Beyond T2 with three-electron density matrices: SiO₂ with Si–O1 at 2.6 Å, (10e, 8o)

The model geometry is linear, with these bond lengths in Å: each Si–O 1.52. From there Si–O1 is set to 2.6 Å, the pieces moving rigidly. H is the Coulomb Hamiltonian of 10 electrons in the 8 natural orbitals of a ¹A₁ CASSCF/def2-SVP solution, with 10 inner orbitals (8 a₁, 1 b₁, 1 b₂) kept full. This finite model is defined by its integrals in double precision, and its lower bounds say nothing about the continuum.

Orbitals (C2v labels; main atomic weights):
1 (a₁): σ on Si; Si 3s 72%, Si 3p 18%
2 (b₁), 3 (b₂): π(Si–O2); O2 2p 78%, Si 3p 21%
4 (b₁), 5 (b₂): O1 2pπ
6 (a₁): O1 2pσ
7 (b₁), 8 (b₂): π*(Si–O2); Si 3p 68%, O2 2p 20%, non-valence 12%

The determinant Φ with occupations |22222000⟩ lies at −438.2316 hartree. E is H's lowest singlet eigenvalue, in millihartree (mEh) from there, and −E will be called the correlation energy. How much of the gap that the two-electron conditions leave do the four three-electron conditions close, and which of them matter?

Energy bounds are rounded outwards (lower ones down, upper ones up). The gaps and percentages that follow come from the printed numbers, except the last sentence's shares, which are rounded to add up to 100%.

⟨H⟩ is linear in the one- and two-electron density matrices (the moments), so its minimum under conditions that every state obeys is a lower bound, here certified in interval arithmetic. The minimizing moments are called the optimum. With annihilators a, occupations n = a†a and their total N, ⟨B†B⟩ ≥ 0 for any linear combination B of monomials aa (D), a†a† (Q) or a†a (G). For aaa (T1) or a†aa (T2), the three-electron terms cancel in ⟨B†B + BB†⟩ ≥ 0. The moments are spin-invariant, and obey the sum rules ⟨X(N − 10)⟩ = ⟨XS_z⟩ = 0 for X = 1 or a†a.

Full CI (326 ¹A₁ functions) gives a state Ψ with the leading weights |22222000⟩ 0.751, |22220200⟩ 0.096, |22202200⟩ 0.096, |21122011⟩ 0.018, |20222020⟩ 0.011, |22022002⟩ 0.011. Another singlet lies only about 8.1 mEh higher, so an optimum may resemble a mixture of states more than Ψ. Ψ proves E ≤ −106.9452 and is numerically exact, so a lower bound's gap to that is its own slack. With two-electron moments alone:
conditions | E ≥ | gap | gap over −E | seconds
DQG | −122.51 | 15.5648 | 15% | 0.4
DQG+T1 | −113.54 | 6.5948 | 6.2% | 0.9
DQG+T1+T2 | −108.480 | 1.5348 | 1.4% | 4.5

T1 and T2 each ask only that a sum of two squares be positive. With three-electron moments as further unknowns, each square can be held positive alone: ⟨B†B⟩ ≥ 0 for B of type aaa (D3) and a†a†a† (Q3), which add up to T1, and a†aa (E3) and a†a†a (F3), which add up to T2. The sum rules, now also with X = a†a†aa, tie the 120 electron triples to the 45 pairs. The unknowns grow from 337 to 4,431, and the new conditions are matrices of these sizes, by spatial symmetry.
operators | a₁ | a₂ | b₁ | b₂
D3, Q3, spin 1/2 | 38 | 36 | 47 | 47
D3, Q3, spin 3/2 | 12 | 18 | 13 | 13
E3, F3, spin 1/2 | 116 | 108 | 144 | 144
E3, F3, spin 3/2 | 50 | 54 | 60 | 60

Each line below adds some of them to DQG+T1+T2. An eigenvalue is the least value of a condition's mean square over B with coefficients of norm 1, and the last column has those below −10⁻⁵ of the conditions left out, at the optimum found. That optimum is uncertified. Its three-electron moments do not enter ⟨H⟩ and need not be unique, so one violated inequality can sometimes be mended at no cost, even where the whole condition cannot.
added | E ≥ | gap over −E | share of the DQG+T1+T2 gap closed | seconds | eigenvalues
D3 and Q3 | −108.458 | 1.4% | 1.4% | 106 | E3 −0.0091, F3 −0.0093
E3 | −107.717 | 0.72% | 50% | 115 | Q3 −0.0059, F3 −0.0092
F3 | −107.150 | 0.19% | 87% | 115 | D3 −0.00036, Q3 −0.00010, E3 −0.0012
E3 and F3 | −106.9999 | 0.051% | 96% | 139 | Q3 −0.00005
all four | −106.9767 | 0.029% | 98% | 145 | –

With D3 and Q3, the optimum violates F3, for example on orbitals 2 [π(Si–O2)] and 4 [O1 2pπ]. For B = a†₂↑a†₄↑a₄↓, B†B = (1−n₂↑)(1−n₄↑)n₄↓ = n₄↓ − n₂↑n₄↓ − n₄↑n₄↓ + n₂↑n₄↑n₄↓ has the rounded mean 0.0000 in Ψ, but −0.0005 in that optimum. T2 lets this pass, because the optimum's ⟨BB†⟩ is about 0.0020, which makes up for it. Imposing this inequality alone gains next to nothing.

With E3, the optimum violates F3, for example on orbitals 1 [σ on Si], 3 [π(Si–O2)] and 4, 5 [O1 2pπ]. Take B₁ = a†₁↑a†₃↑a₄↓ and B₂ = a†₄↑a†₅↑a₁↓.
rounded mean of | Ψ | optimum
B₁†B₁ = (1−n₁↑)(1−n₃↑)n₄↓ = n₄↓ − n₁↑n₄↓ − n₃↑n₄↓ + n₁↑n₃↑n₄↓ | 0.0001 | 0.0002
B₂†B₂ = n₁↓(1−n₄↑)(1−n₅↑) | 0.0000 | 0.0002
B₁†B₂ = a†₄↓a₃↑a₁↑a†₄↑a†₅↑a₁↓ = a†₄↑a†₄↓a†₅↑a₃↑a₁↓a₁↑ | 0.0000 | 0.0031
In the last column the cross term's size exceeds the Cauchy–Schwarz limit √(0.0002×0.0002) = 0.0002. For B = B₁ − B₂, ⟨B†B⟩ = 0.0002 + 0.0002 − 2×0.0031 = −0.0058, against 0.0001 in Ψ. T2 lets this pass, because the optimum's ⟨BB†⟩ is about 0.11, which makes up for it. Imposing this 2×2 block alone gains next to nothing.

The optima can be compared with Ψ. In this selection, n with no arrow counts both spins, and S is an orbital's spin.
rounded mean of | Ψ | all four | DQG+T1+T2 | DQG
n₁ | 1.993 | 1.993 | 1.991 | 1.949
n₂, n₃ | 1.945 | 1.945 | 1.937 | 1.916
n₄, n₅ | 1.796 | 1.796 | 1.794 | 1.795
n₆ | 0.410 | 0.410 | 0.425 | 0.485
n₇, n₈ | 0.057 | 0.057 | 0.061 | 0.072
a†₆↑a†₆↓a₄↓a₄↑ | −0.284 | −0.284 | −0.280 | −0.247
a†₇↑a†₇↓a₂↓a₂↑ | −0.120 | −0.120 | −0.121 | −0.132
a†₅↑a†₅↓a₄↓a₄↑ | 0.102 | 0.102 | 0.101 | 0.086
S₂·S₇ | −0.016 | −0.016 | −0.015 | −0.013
S₇·S₈ | −0.006 | −0.006 | −0.006 | −0.003

So −106.9767 ≤ E ≤ −106.9452. The three-electron conditions divide the gap by about 1.5348/0.0315 = 49, for 32 times the run time. What is left is the sum of the certificate's squares in Ψ. In the one found, before rounding, E3 holds 54%, F3 holds 39% and Q3 holds 7%.